Klein–Gordon levels of a spinless particle in the Gaussian well, from both sides

In the continuum in two dimensions (ħ = c = 1, unit mass), (E − V)²ψ = (1 − ∇²)ψ with V = −0.8e^(−0.25r²). Bound the lowest positive E for m = 0 and |m| = 1. Errors are relative to the binding energy 1 − E.

Bounds are rounded outwards (lower ones down, upper ones up). Errors come from the printed numbers.

In each sector, and for any φ(r), completing a square gives 1 − ∇² ≥ M = 1 + φ′ + (2|m| + 1)φ/r − φ². A solution needs (E − V)² ≥ M somewhere, and V ≤ 0, so E ≥ inf L with L = V + √M. From above, a trial energy E < 1 is at or above the level once ⟨(E − V)²⟩ ≥ 1 + ⟨p²⟩ in some state, so any reduced radial function u gives E ≤ ⟨V⟩ + √(1 + ⟨p²⟩ − ⟨V²⟩ + ⟨V⟩²). From a simple start, and with coefficients from convex optimization, each step adds the term that does best and can be rounded and proved in interval arithmetic, with near ties going to the shorter formula. A few of the others, picked by rank, are compared with it, using unrounded and uncertified optima. The tables give L at a few radii, the lower bound's error, and the time to round and prove it. Errors are measured from the middle of a validated node count's interval.

Take m = 0.
1. With φ = 0.6, M = 0.6/r + 0.64 and L ≥ 0.489, tightest at r ≈ 0.94.
2. Adding e^(−r) removes 72% of the error. That gain would be 96% as large with r/(4 + r²) and 41% with 1/(2 + r). With φ = 0.78 − 0.78e^(−r), M = 0.78/r + 0.3916 − 0.78e^(−r)/r + 1.9968e^(−r) − 0.6084e^(−2r) and L ≥ 0.616, tightest at r ≈ 1.0.
3. Adding r/(0.5 + r) removes 63% of the error. That gain would be 90% as large with 1/(1 + r) and 13% with e^(−0.2r). With φ = 1.8 − 1.62e^(−r) − 1.04r/(0.5 + r), M = 1.8/r − 2.24 − 2.08/(0.5 + r) + 3.744r/(0.5 + r) + 1.04r/(0.5 + r)² − 1.0816r²/(0.5 + r)² − 1.62e^(−r)/r + 7.452e^(−r) − 3.3696r e^(−r)/(0.5 + r) − 2.6244e^(−2r) and L ≥ 0.647, tightest at r ≈ 0.31, 1.1 and 12.
4. Adding e^(−5r) removes 91% of the error. That gain would be 74% as large with r/(0.25 + r²) and 18% with r/(0.05 + r). With φ = 3.7 − 2.948e^(−r) − 3.1414r/(0.5 + r) − 0.741e^(−5r), φ′ + φ/r = 3.7/r + 2.948(r − 1)e^(−r)/r − 12.5656(1 + r)/(1 + 2r)² + 0.741(5 − 1/r)e^(−5r) and L ≥ 0.6639, tightest at r ≈ 0.52 and 1.6.
A node count gives 0.665492 < E < 0.665493.
step | L(0.1) | L(0.53) | L(1.1) | L(2) | L(4) | error | time
1 | 1.779 | 0.585 | 0.498 | 0.675 | 0.874 | 53% | 10 ms
2 | 0.765 | 0.655 | 0.618 | 0.700 | 0.772 | 15% | 60 ms
3 | 0.816 | 0.652 | 0.648 | 0.680 | 0.692 | 5.5% | 0.1 s
4 | 0.6660 | 0.6640 | 0.6655 | 0.6654 | 0.6644 | 0.48% | 0.3 s
u = √r e^(−0.6r) has ⟨p²⟩ = 9/25 = 0.36, ⟨V⟩ ≈ −0.4490 and ⟨V²⟩ ≈ 0.2663, so the root is about 1.1381 and E ≤ 0.690 (7.3%). u = √r e^(−1.11√(r² + 4)) has ⟨p²⟩ ≈ 0.389117, ⟨V⟩ ≈ −0.492663 and ⟨V²⟩ ≈ 0.289628, so the root is about 1.158536 and E ≤ 0.66588 (0.12%). The Schrödinger level, near 0.7014 with its rest mass, is too high by about 11%.

Take |m| = 1.
1. With φ = 3r/(4 + r²), M = 1 + 12/(4 + r²) − 15r²/(4 + r²)² and L ≥ 0.9555, tightest at r ≈ 2.1.
2. Adding r e^(−r) removes 51% of the error. That gain would be 98% as large with r/(1 + r²). With φ = 3.3r/(4 + r²) − 0.29r e^(−r), M = 1 + 13.2/(4 + r²) − 1.16e^(−r) + 0.29r e^(−r) − 17.49r²/(4 + r²)² + 1.914r²e^(−r)/(4 + r²) − 0.0841r²e^(−2r) and L ≥ 0.9704, tightest at r ≈ 2.1 and 5.8.
3. Adding r e^(−0.5r) removes 36% of the error. That gain would be 84% as large with e^(−2r). With φ = 1.6r/(4 + r²) − 0.42r e^(−r) + 0.56r e^(−0.5r), φ′ + 3φ/r = 3.2(8 + r²)/(4 + r²)² + 0.42(r − 4)e^(−r) + 0.28(8 − r)e^(−0.5r) and L ≥ 0.9756, tightest at r ≈ 1.7 and 5.2.
A node count gives 0.98470 < E < 0.98471.
step | L(0.6) | L(1.5) | L(2.8) | L(5.6) | L(10) | error | time
1 | 1.1312 | 0.9780 | 0.9711 | 0.9811 | 0.9883 | 191% | 30 ms
2 | 1.0669 | 0.9889 | 0.9783 | 0.9706 | 0.9825 | 94% | 80 ms
3 | 1.0150 | 0.9778 | 0.9869 | 0.9767 | 0.9958 | 60% | 0.2 s
u = r^(3/2) e^(−0.62r) has ⟨p²⟩ = 0.3844, ⟨V⟩ ≈ −0.17133 and ⟨V²⟩ ≈ 0.06742, so the root is about 1.16032 and E ≤ 0.9890 (28%).

Without the node counts, the best bounds above put the step from one of these levels to the next between 0.309 and 0.326.